The ground-state spin of Cr₄Mn₂ as a 6-site fragment of the kagome lattice

Sites 1, 2, 5, 6 are Cr³⁺ (s = 3/2); sites 3, 4 are Mn²⁺ (s = 5/2). H = Σ J Sᵢ·Sⱼ over 6 bonds (model values, cm⁻¹):
J = 20 on 1–2, 5–6
J = 12 on 2–3, 4–5, 4–6
J = 4 on 3–4
Without diagonalizing, which total spin from 0 to 11 has the least energy E(S)? M is the total Sᶻ.

Bounds are rounded outwards (lower ones down, upper ones up). Differences and the percentage come from the printed bounds.

Lieb–Mattis fails on the loop 4–5–6–4, with its 3 antiferromagnetic bonds. A best collinear state turns 2, 4 down and frustrates 5–6, for an energy −250 + 2×45 = −160 and |M| = 3. Others tie with it at |M| = 0.

S(A) sums the spins on the sites A, and a ⊗ b → c gives the sizes of two spins and of their sum. In a coupled state Sᵢ acts as gᵢS(A) (projection theorem), with g = 1 at first. Joining A to B adds the energy K times the product S(A)·S(B), where K = Σ J gᵢgⱼ over the bonds between them:
  Align S(1,3) to 4: g = 3/8 for s = 3/2 and 5/8 for s = 5/2.
  S₅ with S₆, 3/2 ⊗ 3/2 → 1: product (2 − 3.75 − 3.75)/2 = −2.75, K = 20, energy −55; g scales by 1/2 and 1/2.
  S₄ with S(5,6), 5/2 ⊗ 1 → 3/2: product (3.75 − 8.75 − 2)/2 = −3.5, K = 2×12×(1/2) = 12, energy −42; g scales by (8.75 − 3.5)/3.75 = 7/5 and −2/5.
  S(1,3) with S(4,5,6), 4 ⊗ 3/2 → 5/2: product (8.75 − 20 − 3.75)/2 = −7.5, K = 4×(5/8)×(7/5) = 3.5, energy −26.25; g scales by (20 − 7.5)/8.75 = 10/7 and −3/7.
  S(1,3,4,5,6) with S₂, 5/2 ⊗ 3/2 → 1: product (2 − 8.75 − 3.75)/2 = −5.25, K = 20×(15/28) + 12×(25/28) = 150/7, energy −112.5.
So min E ≤ −55 − 42 − 26.25 − 112.5 = −235.75, with S = 1. A matrix-product state certifies E(1) ≤ −238.96. Any sector with a lower bound above that is out.

Split H − 26M into solvable pieces, whose minima add up to a lower bound. M′ is a piece's own M:
  8 S₁·S₂ − 8M′ is least at 3/2 ⊗ 3/2 → 0: 8×(−3.75) − 8×0 = −30
  4 S₃·S₄ − 8M′ is least at 5/2 ⊗ 5/2 → 1: 4×(−7.75) − 8×1 = −39
  8 S₅·S₆ − 8M′ is least at 3/2 ⊗ 3/2 → 0: 8×(−3.75) − 8×0 = −30
  12 S₂·S(1,3) − 18M′ is least at 3/2 ⊗ 4 → 5/2: 12×(−7.5) − 18×(5/2) = −135
  6 S(4,5,6)² − 18M′ is least at spin 1/2: 6×0.75 − 18×(1/2) = −4.5
Bonds in several pieces get their full J: 12 + 8 = 20 on 1–2, 5–6. The pieces' fields total 18 + 8 = 26 on every site. Subtract the squares' s(s+1) terms, 97.5. The sum is −30 − 39 − 30 − 135 − 4.5 − 97.5 = −336, so at M = S, E(S) ≥ −336 + 26S. That reaches −238.96 at S ≈ 3.73, and excludes S ≥ 4.

A moment bound minimizes ⟨H⟩ requiring only ⟨O†O⟩ ≥ 0 for spin polynomials O of a given degree (at degree 3, scalars and vectors on connected sites), and that S² acts as S(S+1) in the moments used. Optimality adds two facts about a sector's lowest state: ⟨[H, Sᵢ·Sⱼ×Sₖ]⟩ = 0, and ⟨[O, [H, O]]⟩ ≥ 0 for O = Σ c Sᵢ·Sⱼ. Certified bounds on E(S) (costs are for S = 1), with a dash where one wasn't run:
S | multiplets | degree 1 (11 moments, <0.1 s) ≥ | degree 2 (87, <0.1 s) ≥ | + optimality (87, 0.1 s) ≥ | + degree 3 (199, 0.2 s) ≥ | trial ≤
0 | 43 | −253.82 | −221.52 | −221.48 | −221.23 | −221.14
1 | 119 | −283.94 | −239.24 | −239.18 | −238.97 | −238.96
2 | 171 | −280.69 | −235.40 | −235.32 | −234.47 | −234.18
3 | 191 | −262.89 | −219.96 | – | – | –
The spins not listed are already excluded.

Degree 1 removes none; degree 2 removes S = 0, 2 and 3. E(1) is enclosed to 0.01 cm⁻¹ (0.0042% of 238.96). So the ground state has S = 1, and not the collinear 0 or 3. The lowest level of another spin lies between −234.47 + 238.96 = 4.49 and −234.18 + 238.97 = 4.79 cm⁻¹ higher.

Uncertified mean ⟨Sᶻᵢ⟩ at M = S = 1 in the last relaxation (trial state in brackets): 0.93 (0.93) on {1}, −0.74 (−0.74) on {2}, 1.52 (1.52) on {3}, −1.14 (−1.14) on {4}, 0.21 (0.21) on {5,6}. Over all sites they add up to M, apart from rounding.